A sum of squares for the Hubbard model on two triangles that share a side

The operator cᵢσ removes an electron of spin σ, with nᵢσ = c†ᵢσcᵢσ and nᵢ = nᵢ↑ + nᵢ↓. Summing over both spins, over all sites and over the bonds 1–2, 1–3, 2–3, 2–4, 3–4, H = −Σ t(c†ᵢσcⱼσ + h.c.) + Σ U nᵢ↑nᵢ↓. There are N particles. Enclose the lowest eigenvalue E₀ for
  (a) t = 3; U = 2; N = 4
  (b) t = 1; U = 2; N = 3

Bounds are rounded outwards (lower ones down, upper ones up). Unless stated otherwise, percentages come from the rounded numbers as printed.

(a) The aim is to write the energy as a constant plus squares A†A, whose means cannot be negative. H is unchanged by complex conjugation, ↑ ↔ ↓ and the site permutations (1 4) and (2 3). Average the ground state over the group that these generate, and write ≃ between operators that then have equal means. Then H ≃ −48c†₁↑c₂↑ − 12c†₂↑c₃↑ + 4n₁↑n₁↓ + 4n₂↑n₂↓. Take
  A₁ = 5c₁↑ − 2c₂↑ − 6c₃↑ + 5c₄↑ + 2n₁↓c₁↑
    A₁†A₁ = 25n₁↑ + 4n₂↑ + 36n₃↑ + 25n₄↑ + 24n₁↑n₁↓ − (10c†₁↑c₂↑ + 30c†₁↑c₃↑ − 25c†₁↑c₄↑ − 12c†₂↑c₃↑ + 10c†₂↑c₄↑ + 30c†₃↑c₄↑ + 4n₁↓c†₁↑c₂↑ + 12n₁↓c†₁↑c₃↑ − 10n₁↓c†₁↑c₄↑ + h.c.) ≃ 50n₁↑ + 40n₂↑ − 160c†₁↑c₂↑ + 50c†₁↑c₄↑ + 24c†₂↑c₃↑ + 24n₁↑n₁↓ − 32n₁↑c†₁↓c₂↓ + 20n₁↑c†₁↓c₄↓
  A₂ = 2c†₁↑ + 11c†₂↑ + 11c†₃↑ + 14c†₄↑ + n₁↓c†₁↑ − 2n₄↓c†₄↑
    A₂†A₂ = 442 − 4n₁↑ + 5n₁↓ − 121n₂↑ − 121n₃↑ − 196n₄↑ − 52n₄↓ − 5n₁↑n₁↓ + 52n₄↑n₄↓ − (22c†₁↑c₂↑ + 22c†₁↑c₃↑ + 28c†₁↑c₄↑ + 121c†₂↑c₃↑ + 154c†₂↑c₄↑ + 154c†₃↑c₄↑ + 11n₁↓c†₁↑c₂↑ + 11n₁↓c†₁↑c₃↑ + 14n₁↓c†₁↑c₄↑ − 4n₄↓c†₁↑c₄↑ − 22n₄↓c†₂↑c₄↑ − 22n₄↓c†₃↑c₄↑ − 2n₁↓n₄↓c†₁↑c₄↑ + h.c.) ≃ 442 − 247n₁↑ − 242n₂↑ − 704c†₁↑c₂↑ − 56c†₁↑c₄↑ − 242c†₂↑c₃↑ + 47n₁↑n₁↓ + 44n₁↑c†₁↓c₂↓ − 20n₁↑c†₁↓c₄↓ + 4n₁↑n₄↑c†₁↓c₄↓
  (Σn − 4) ≃ −4 + 4n₁↑ + 4n₂↑, whose mean is 0
Let W = A₁†A₁ + A₂†A₂ + 50(Σn − 4), and compare it with the energy term by term:
operator | coefficient in W | in 18H
c†₁↑c₂↑ | −160 − 704 = −864 | −864
c†₂↑c₃↑ | 24 − 242 = −218 | −216
n₁↑n₁↓ | 24 + 47 = 71 | 72
n₂↑n₂↓ | 0 | 72
n₁↑ | 50 − 247 + 50·4 = 3 | 0
c†₁↑c₄↑ | 50 − 56 = −6 | 0
n₂↑ | 40 − 242 + 50·4 = −2 | 0
n₁↑c†₁↓c₂↓ | −32 + 44 = 12 | 0
n₁↑c†₁↓c₄↓ | 20 − 20 = 0 | 0
n₁↑n₄↑c†₁↓c₄↓ | 4 | 0
1 | 442 + 50·(−4) = 242 | 0
So 18H ≃ W − 242 − 3n₁↑ + 2n₂↑ + 6c†₁↑c₄↑ + 2c†₂↑c₃↑ + n₁↑n₁↓ + 72n₂↑n₂↓ − 12n₁↑c†₁↓c₂↓ − 4n₁↑n₄↑c†₁↓c₄↓. As ⟨W⟩ ≥ 0 and products of n's have means in [0, 1] and the other terms in [−½, ½], E₀ ≥ (−242 − 3 − 3 − 1 − 6 − 2)/18 = −257/18 ≥ −14.2778.

For an upper bound, fill the orthogonal orbitals (−1, 2, 2, 4) and (4, 2, 2, −1) with both spins. Then γᵢⱼ = ⟨c†ᵢcⱼ⟩ for one spin is the sum of vᵢvⱼ/|v|² over the orbitals v, so γ₁₁ = γ₄₄ = 17/25, γ₂₂ = γ₃₃ = γ₂₃ = 8/25, γ₁₂ = γ₁₃ = γ₂₄ = γ₃₄ = 6/25. By Wick's theorem, ⟨nᵢnⱼ⟩ = γᵢᵢγⱼⱼ − γᵢⱼ², without the last term for opposite spins, so ⟨n₁↑n₁↓⟩ = ⟨n₄↑n₄↓⟩ = 289/625, ⟨n₂↑n₂↓⟩ = ⟨n₃↑n₃↓⟩ = 64/625. This gives −48·(6/25) − 12·(8/25) = −384/25 from the hopping and 4·(289/625) + 4·(64/625) = 1412/625 from the interaction. So ⟨H⟩ = −13.1008.

Hence −14.2778 ≤ E₀ ≤ −13.1008, a gap of 7.7% of the energy that the trial state gains by hopping (15.36). Numerically (uncertified) E₀ ≈ −13.1759, so the lower bound has 94% of the slack. Of the unrounded lower bound's slack in the ground state, in shares rounded to add up, the squares in turn hold 6%, 3%, and the leftover terms 91%.

(b) Average as before. Then H ≃ −16c†₁↑c₂↑ − 4c†₂↑c₃↑ + 4n₁↑n₁↓ + 4n₂↑n₂↓. Take
  A₁ = 6c₁↑ − 9c₃↑ + 6c₄↑ − 2n₁↓c₁↑ − 3n₃↓c₃↑
    A₁†A₁ = 36n₁↑ + 81n₃↑ + 36n₄↑ − 20n₁↑n₁↓ + 63n₃↑n₃↓ − (54c†₁↑c₃↑ − 36c†₁↑c₄↑ + 54c†₃↑c₄↑ − 18n₁↓c†₁↑c₃↑ + 12n₁↓c†₁↑c₄↑ + 18n₃↓c†₁↑c₃↑ + 18n₃↓c†₃↑c₄↑ − 6n₁↓n₃↓c†₁↑c₃↑ + h.c.) ≃ 72n₁↑ + 81n₂↑ − 216c†₁↑c₂↑ + 72c†₁↑c₄↑ − 20n₁↑n₁↓ + 63n₂↑n₂↓ + 36n₁↑c†₁↓c₂↓ − 24n₁↑c†₁↓c₄↓ − 72n₂↑c†₁↓c₂↓ + 12n₁↑n₂↑c†₁↓c₂↓
  A₂ = 6c†₁↑ + 7c†₂↑ + 8c†₃↑ + 6c†₄↑ − 3n₃↓c†₃↑ − 2n₄↓c†₄↑
    A₂†A₂ = 185 − 36n₁↑ − 49n₂↑ − 64n₃↑ − 39n₃↓ − 36n₄↑ − 20n₄↓ + 39n₃↑n₃↓ + 20n₄↑n₄↓ − (42c†₁↑c₂↑ + 48c†₁↑c₃↑ + 36c†₁↑c₄↑ + 56c†₂↑c₃↑ + 42c†₂↑c₄↑ + 48c†₃↑c₄↑ − 18n₃↓c†₁↑c₃↑ − 21n₃↓c†₂↑c₃↑ − 18n₃↓c†₃↑c₄↑ − 12n₄↓c†₁↑c₄↑ − 14n₄↓c†₂↑c₄↑ − 16n₄↓c†₃↑c₄↑ + 6n₃↓n₄↓c†₃↑c₄↑ + h.c.) ≃ 185 − 92n₁↑ − 152n₂↑ − 360c†₁↑c₂↑ − 72c†₁↑c₄↑ − 112c†₂↑c₃↑ + 20n₁↑n₁↓ + 39n₂↑n₂↓ + 60n₁↑c†₁↓c₂↓ + 24n₁↑c†₁↓c₄↓ + 72n₂↑c†₁↓c₂↓ + 42n₂↑c†₂↓c₃↓ − 12n₁↑n₂↑c†₁↓c₂↓
  A₃ = c†₄↓c₂↓ − 3n₄↑n₄↓
    A₃†A₃ = n₂↓ − n₂↓n₄↓ + 9n₄↑n₄↓ − (3n₄↑c†₂↓c₄↓ + h.c.) ≃ n₂↑ + 9n₁↑n₁↓ − n₁↑n₂↑ − 6n₁↑c†₁↓c₂↓
  A₄ = 3n₃↓ − 5c†₃↓c₂↓ + 4n₃↑n₃↓
    A₄†A₄ = 25n₂↓ + 9n₃↓ − 25n₂↓n₃↓ + 40n₃↑n₃↓ − (15c†₂↓c₃↓ + 20n₃↑c†₂↓c₃↓ + h.c.) ≃ 34n₂↑ − 30c†₂↑c₃↑ + 40n₂↑n₂↓ − 25n₂↑n₃↑ − 40n₂↑c†₂↓c₃↓
  (Σn − 3) ≃ −3 + 4n₁↑ + 4n₂↑, whose mean is 0
Let W = A₁†A₁ + A₂†A₂ + 16A₃†A₃ + A₄†A₄ + 5(Σn − 3):
operator | in W | in 36H
c†₁↑c₂↑ | −216 − 360 = −576 | −576
c†₂↑c₃↑ | −112 − 30 = −142 | −144
n₁↑n₁↓ | −20 + 20 + 16·9 = 144 | 144
n₂↑n₂↓ | 63 + 39 + 40 = 142 | 144
n₁↑ | 72 − 92 + 5·4 = 0 | 0
c†₁↑c₄↑ | 72 − 72 = 0 | 0
n₂↑c†₁↓c₂↓ | −72 + 72 = 0 | 0
n₂↑ | 81 − 152 + 16 + 34 + 5·4 = −1 | 0
n₁↑c†₁↓c₂↓ | 36 + 60 + 16·(−6) = 0 | 0
n₁↑c†₁↓c₄↓ | −24 + 24 = 0 | 0
n₁↑n₂↑c†₁↓c₂↓ | 12 − 12 = 0 | 0
n₂↑c†₂↓c₃↓ | 42 − 40 = 2 | 0
n₁↑n₂↑ | 16·(−1) = −16 | 0
n₂↑n₃↑ | −25 | 0
1 | 185 + 5·(−3) = 170 | 0
So 36H ≃ W − 170 + n₂↑ − 2c†₂↑c₃↑ + 16n₁↑n₂↑ + 2n₂↑n₂↓ + 25n₂↑n₃↑ − 2n₂↑c†₂↓c₃↓. Thus E₀ ≥ (−170 − 1 − 1)/36 = −43/9 ≥ −4.7778.

For an upper bound, take the product (unnormalized; a ket lists its sites' occupations 0, ↑, ↓ or 2, and its own creation operators stand in the order of those sites, ↑ before ↓):
  |↑⟩ on site 1
  3|200⟩ + 4|↑↓0⟩ + 4|↑0↓⟩ − 4|↓↑0⟩ − 4|↓0↑⟩ + 3|020⟩ + 4|0↑↓⟩ − 4|0↓↑⟩ + 3|002⟩ on sites 2, 3 and 4, with ⟨c†₂↑c₃↑⟩ = ⟨c†₂↓c₃↓⟩ = ⟨c†₂↑c₄↑⟩ = ⟨c†₂↓c₄↓⟩ = ⟨c†₃↑c₄↑⟩ = ⟨c†₃↓c₄↓⟩ = 40/123, ⟨n₂↑n₂↓⟩ = ⟨n₃↑n₃↓⟩ = ⟨n₄↑n₄↓⟩ = 3/41
The blocks are created one after another. Between two of them, hopping has mean 0, and densities are independent. This gives −12·(40/123) = −160/41 from the hopping and 6·(3/41) = 18/41 from the interaction. So ⟨H⟩ = −142/41 ≤ −3.4634.

Hence −4.7778 ≤ E₀ ≤ −3.4634, a gap of 34% of the energy that the trial state gains by hopping (3.902). Numerically E₀ ≈ −4.3767, so the upper bound has 69% of the slack. The squares hold 17%, 14%, 45%, 4%, and the leftover terms 20%.